Bose–Bose mixture on the ruby lattice at filling 1/2 + 1/2

Each site of the infinite ruby lattice (the 3.4.6.4 tiling) holds any number of bosons a and b, with n = n_a + n_b. A site has 2 hexagon bonds and 2 triangle bonds.
H = −Σ_hexagon K_ij − 2 Σ_triangle K_ij + Σ u_i, with K_ij = a_i†a_j + ¼b_i†b_j + h.c. and u = 20n_a(n_a − 1) + 20n_b(n_b − 1) − 10n_a n_b.
Bound e, the lowest energy per site at mean density ⟨n_a⟩ = 1/2 and ⟨n_b⟩ = 1/2.

Bounds and percentage ranges are rounded outwards (lower ends down, upper ends up). Gaps and other percentages come from the printed numbers.

Anderson's bound writes H as a sum of overlapping cluster Hamiltonians h, each at least its lowest level. A chemical potential handles the density: replacing u by v = u + 5n shifts e by 5. Each h conserves N = Σ n, so small N can be diagonalized (levels at or near the minimum are rounded down, to certified floors). For the tail of large N, h is bounded by a sum of one-site floors, since K_ij ≤ κ_i + κ_j with κ = n_a + ¼n_b, and minimizing over the composition gives u ≥ (15/2)n² − 20n. Of the coefficients of n_a and n_b, the lower is used for n.
A hexagon bond has h = −K₁₂ + (1/6)(v₁ + v₂). On |a, b⟩, |ab, 0⟩ (symmetrized) it is [5/3, −5/4; −5/4, 0]. For N = 0…5 the lowest levels, with their (N_a, N_b), are 0, −0.167 (1, 0), −0.669 (1, 1), −0.206 (1, 2), −0.592 (2, 2), 3.601 (3, 2). For whole n the floor is 1.25n² − 3.5n ≥ 3n − 8.25 on each end, so h ≥ 3N − 16.5, which is at least 1.5 from N = 6 on.
A triangle bond has 2 times the h of a hexagon bond.
So e ≥ −5 − 0.669 − 1.338 ≥ −7.007.

Trial states bound e from above. The best Gutzwiller product of one-site states that was found has probabilities P(0), P(1), … ≈ 0.400, 0.204, 0.391, 0.005, <0.001, … with |⟨a⟩| = 0.47 and |⟨b⟩| = 0.42. From its unrounded amplitudes, on-site energy −3.7785 and hopping −1.6048 give e ≤ −5.383. Products of clusters of 2 sites, holding 1/6 of the hexagon bonds and 1/3 of the triangle bonds, give −5.449. Those of 3 sites, holding all the triangle bonds, give −5.625.

In the table, a cluster's bonds first have equal weights within a class, each with its share of its ends. Then each u, n_a, n_b and bond gets its own weight. The chemical potential is optimized for every entry. Sectors up to the listed N (lower for a row's smaller clusters) are certified one by one, on symmetric states, which hold the lowest level by Perron–Frobenius. Gaps from the reweighted bounds to −5.625 are relative to T = 1.64, the size of the hopping energy in the cluster product.
clusters | sites | N ≤ | states in the largest sector | e ≥ (equal) | e ≥ (reweighted) | gap | seconds
bonds | 2, 2 | 18 | 50 | −7.007 | −7.007 | 84% | 2
pairs of adjacent bonds of one class | 3, 3 | 10 | 225 | −6.361 | −6.316 | 42% | 3
triangles + hexagon bonds | 3, 2 | 10 | 78 | −6.508 | −6.508 | 54% | 0.9
4-rings | 4 | 12 | 1776 | −6.288 | −6.288 | 40% | 3

At the optimum the 4-site cluster has N = 4, and P(n) ≈ 0.408, 0.186, 0.404, 0.002, <0.001, …, against 0.416, 0.171, 0.409, 0.004, <0.001, … in the cluster product. Thus −6.288 ≤ e ≤ −5.625, and the Gutzwiller bound is too high by 14% to 56% of T.

With the hopping scaled by s, using reweighted pairs of adjacent bonds of one class:
s | e ≥ | Gutzwiller e ≤
1/4 | −5.085 | −4.999
1/2 | −5.346 | −4.999
3/4 | −5.770 | −5.065
5/4 | −6.947 | −5.840
3/2 | −7.637 | −6.379
2 | −9.128 | −7.611
As e is concave in s, the true hopping energy at s = 1 is at least (−9.128 + 5.625)/1 = −3.503 and at most (−5.625 + 5.085)/0.75 = −0.72.